Two electrons in a double well, in one dimension

Two electrons (ħ = m = 1) move in the continuum on the whole line, in the potential v(x) = −2.5 exp(−(x + 1.25)²) − 2 exp(−(x − 1.25)²). They have the softened Coulomb repulsion w(r) = 0.5/√(r² + 0.25). E is the lowest singlet, and E′ the lowest triplet.

Bounds, including those on v, orbital energies and Onsager's cost, are rounded outwards (lower ones down, upper ones up). Gaps come from the printed numbers.

Cutting the line at ±7 with Neumann conditions can only lower E, and v ≥ −0.001 outside. With one or two electrons out there, their repulsion dropped and the rest bounded as below, the energy is at least −1.640 − 0.001 = −1.641 or −2 × 0.001 = −0.002. So a lower bound for |x| < 7 holds on the whole line, up to −1.641.

Inside the cuts, orbitals 1 to 4 have energies of at least −1.640, −1.194, −0.271, 0.020. Dropping w gives E ≥ −2 × 1.640 = −3.280.

Onsager: w is positive definite, so the two electrons with countercharges 1 and 0.5 at −1.25 and 1.25 have energy ≥ 0, self-terms included. In place of their repulsion, v gains w(|x + 1.25|) + 0.5w(|x − 1.25|), at a cost of ½(2 + 1² + 0.5²)w(0) + 0.5w(2.5) ≤ 1.724. The new levels inside the cuts give E ≥ −2 × 0.847 − 1.724 = −3.418, worse than dropping w.

A preliminary trial state gives E ≤ −2.77. Bazley's inequality w ≥ P[P(w + c)⁻¹P]⁻¹P − c holds for any projection P and shift c > 0. If P keeps the orbital products with energy under the cutoff −2.77 + c, all others stay at or above −2.77, and a finite matrix gives the bound. For the orbitals (1,1) alone, ⟨w⟩ ≈ 0.596 would become 1/0.8058 − 0.7 ≈ 0.541 at c = 0.7. The cutoff −2.07 keeps (1,1), (1,2) and (2,2), where 1/(w + 0.7) ≈ [[0.806, −0.098, −0.061], [−0.098, 0.965, 0.106], [−0.061, 0.106, 0.844]]. From unrounded entries and orbital energies, H becomes [[−2.718, 0.120, 0.076], [0.120, −2.471, −0.125], [0.076, −0.125, −1.881]], which gives −2.783. The best trial state's main configurations in the first eight orbitals have these uncertified weights.
orbitals | energy | in that matrix's lowest state | in the best trial state (hard-wall orbitals)
(1,1) | −2 × 1.640 = −3.280 | 0.8213 | 0.7931
(1,2) | −1.640 − 1.194 = −2.834 | 0.1613 | 0.1812
(2,2) | −2 × 1.194 = −2.388 | 0.0174 | 0.0194
(1,3) | −1.640 − 0.271 = −1.911 | left out | 0.0037
(2,3) | −1.194 − 0.271 = −1.465 | left out | 0.0008
(3,3) | −2 × 0.271 = −0.542 | left out | 0.0005
(1,4) | −1.640 + 0.020 = −1.620 | left out | 0.0003
all others | – | under 0.0005 | 0.0010

Rayleigh–Ritz with walls at ±7 gives upper bounds, and gaps are relative to w's effect, 0.508.
c | cutoff | Neumann states | lower | upper | gap | time
0.7 | −2.07 | 3 | −2.783 | −2.760 | 4.5% | 40 ms
1.5 | −1.27 | 8 | −2.7759 | −2.7681 | 1.5% | 30 ms
3 | 0.23 | 26 | −2.7733 | −2.7710 | 0.45% | 30 ms
10 | 7.23 | 146 | −2.77242 | −2.77227 | 0.030% | 50 ms
30 | 27.23 | 472 | −2.7723734 | −2.7723682 | 0.0010% | 0.38 s
So −2.7723734 ≤ E ≤ −2.7723682. The trial state has ⟨w⟩ ≈ 0.398 and largest natural occupations 1.899, 0.099, 0.002, under 0.001, with 1.35 and 0.65 electrons nearest to x = −1.25 and 1.25.

The same method encloses the other state.
state | bound without w (inside the cuts) | main orbitals and weight | lower | upper | minus E
lowest triplet | −2.834 | (1,2), over 99% | −2.609728 | −2.609713 | [0.1626402, 0.1626604]

Other repulsions give:
w | E | E′ − E
0.05/√(r² + 0.25) | [−3.22076, −3.22075] | [0.41032, 0.41034]
0.125/√(r² + 0.25) | [−3.13495, −3.13494] | [0.35861, 0.35864]
0.25/√(r² + 0.25) | [−3.00047, −3.00046] | [0.28038, 0.28040]
0.75/√(r² + 0.25) | [−2.59812, −2.59811] | [0.09613, 0.09616]